Density-matrix conditions for a C₁₁H₁₁ cation with one heptagon in the extended Hubbard model

The neutral parent is C₁₁H₁₁, with the SMILES [CH2]C(=C)C=C1C=CC=CC=C1. Its 11 carbons, numbered in that order, have one π orbital each, and the 11 bonds are 1–2–3, 4–5–…–11, 2–4 and 5–11. The Hamiltonian is H = −t Σ hᵢⱼ + U Σ nᵢ↑nᵢ↓ + V Σ (nᵢ − 1)(nⱼ − 1), where hᵢⱼ = Σσ (c†ᵢσ cⱼσ + h.c.) hops along a bond. Here t = 1, U = 6 and V = 1 on the bonds, so energies are in units of t.

We bound E₀, the lowest energy of this finite lattice model with 10 π electrons and any spin, by minimizing ⟨H⟩ under conditions that every two-electron density matrix obeys. The dual solutions are verified in interval arithmetic.

Bounds are rounded outwards (lower ones down, upper ones up, after a tiny safety margin that can shift even round values). Gaps, gains and their percentages come from the printed numbers.

The Hückel levels are −2.165, −1.762, −1.300, −1.247, −0.174, 0, 0.445, 0.685, 1.610, 1.802 and 2.104, so 10 free electrons close a shell below a gap of 0.174. The best determinant found, with Sᶻ = 1, gives E₀ ≤ −5.197 and a Lanczos vector of spin 1 over 213,444 determinants gives E₀ ≤ −6.725, a correlation energy of 1.528.

Averaged over spin rotations and the four permutations of the atoms that preserve H, the one- and two-electron density matrices have 1495 distinct entries, which fix ⟨H⟩ and are tied by ⟨Σnᵢ⟩ = 10 and ⟨c†c(Σnᵢ − 10)⟩ = 0. Condition D asks for ⟨A†A⟩ ≥ 0 for every combination A of products cc, which gives blocks of 66 singlet and 55 triplet pairs. Alone, it lets all 45 electron pairs take the ground state of two electrons with the one-body terms divided by 9, after the products of charges are expanded. That energy is at least −0.9296 for a singlet and −0.9281 for a triplet, so E₀ ≥ 11 + 45×(−0.9296) = −30.8320. This puts 6.70 electrons in one orbital.

Q does the same for c†c†, and G for c†c less a constant, with 121 charge and 121 spin operators. T1 and T2 ask for ⟨A†A + AA†⟩ ≥ 0 with A made of ccc or of c†cc, in which three-electron terms cancel. Here their terms lie on at most two atoms or on one of the 13 connected triples. Symmetry splits the blocks further.

conditions | largest block | seconds | E₀ ≥ | gap/correlation energy
DQ | 35 | 4.3 | −11.299 | 299%
DG | 59 | 8.3 | −7.930 | 79%
DQG | 59 | 9.8 | −7.773 | 69%
DQG + T1 | 66 | 13 | −7.317 | 39%
DQG + T2 terms within a bond | 59 | 10 | −7.748 | 67%
DQG + T2 terms on any two atoms | 163 | 16 | −7.422 | 46%
DQG + T1 + T2 | 205 | 26 | −7.147 | 28%

The optima found violate the missing conditions by these lowest eigenvalues, for A with a unit vector of coefficients over distinct products of spin orbitals.

optimum | Q (singlet, triplet) | G (charge, spin) | T1 (spin ½, 3/2) | T2 (spin ½, 3/2)
D | −3.5, −3.5 | −16, −27 | −3.1, −1.8 | −13, −13
DQ | imposed | −1.5, −0.58 | −0.41, −0.30 | −1.4, −0.54
DG | −0.052, −0.018 | imposed | −0.083, −0.031 | −0.099, −0.048
DQG | imposed | imposed | −0.070, −0.028 | −0.075, −0.050
DQG + T1 | imposed | imposed | imposed | −0.026, −0.037

A most violated T2 operator at the DQG optimum has 0.2%, 63.8% and 36.0% of its weight on one, two and three atoms. Of the 0.626 that T1 and T2 gain together, T1 alone brings 73% and T2 within bonds 4%. Taking one block out of DQG lowers its unrounded bound by 3.514 for G's charge block, 0.605 for D's singlets, 0.443 for G's spin block, 0.156 for Q's singlets and 0.013 for D's triplets, and by under 0.001 for Q's triplets. Some of the uncertified optimal moments compare with the symmetry-averaged trial state's as follows.

moment | DQ | DQG | all five | trial state
⟨n₁⟩ | 0.877 | 0.933 | 0.952 | 0.985
⟨n₂⟩ | 0.954 | 0.907 | 0.944 | 0.970
⟨n₄⟩ | 0.898 | 0.907 | 0.898 | 0.932
⟨n₅⟩ | 0.949 | 0.900 | 0.881 | 0.851
⟨n₆⟩ | 0.895 | 0.903 | 0.889 | 0.875
⟨n₁↑n₁↓⟩ | 0.003 | 0.020 | 0.030 | 0.033
⟨n₂↑n₂↓⟩ | 0.039 | 0.065 | 0.087 | 0.091
⟨n₄↑n₄↓⟩ | 0.017 | 0.034 | 0.051 | 0.054
⟨n₅↑n₅↓⟩ | 0.046 | 0.062 | 0.080 | 0.078
⟨n₆↑n₆↓⟩ | 0.017 | 0.043 | 0.057 | 0.064
⟨h₁₂⟩ | 0.467 | 0.872 | 0.859 | 0.816
⟨h₂₄⟩ | 0.519 | 0.800 | 0.838 | 0.800
⟨h₄₅⟩ | 0.554 | 0.837 | 0.886 | 0.743
⟨h₅₆⟩ | 0.577 | 0.842 | 0.883 | 0.911
⟨h₆₇⟩ | 0.492 | 0.967 | 1.017 | 1.058
⟨S₁·S₂⟩ | −0.126 | −0.348 | −0.323 | −0.323
⟨S₂·S₄⟩ | −0.156 | −0.256 | −0.239 | −0.261
⟨S₄·S₅⟩ | −0.168 | −0.284 | −0.237 | −0.159
⟨S₅·S₆⟩ | −0.176 | −0.261 | −0.220 | −0.208
natural occupation 4 | 1.204 | 1.661 | 1.691 | 1.682
natural occupation 5 | 0.958 | 0.919 | 0.940 | 1.000
natural occupation 6 | 0.843 | 0.883 | 0.858 | 0.976
natural occupation 7 | 0.780 | 0.410 | 0.341 | 0.280

As the electron number N varies, the first three rungs give these lower bounds.

N | best determinant | trial spin | E₀ ≤ | DQ | DG | DQG | last gap/correlation energy
9 | −6.076 | 1/2 | −7.744 | −11.408 | −8.839 | −8.740 | 60%
10 | −5.197 | 1 | −6.725 | −11.299 | −7.930 | −7.773 | 69%
11 | −3.849 | 1/2 | −5.057 | −11.001 | −5.783 | −5.666 | 50%
12 | 0.831 | 0 | −0.477 | −5.300 | −2.390 | −1.662 | 91%
13 | 5.983 | 1/2 | 4.590 | 0.589 | 1.847 | 3.376 | 87%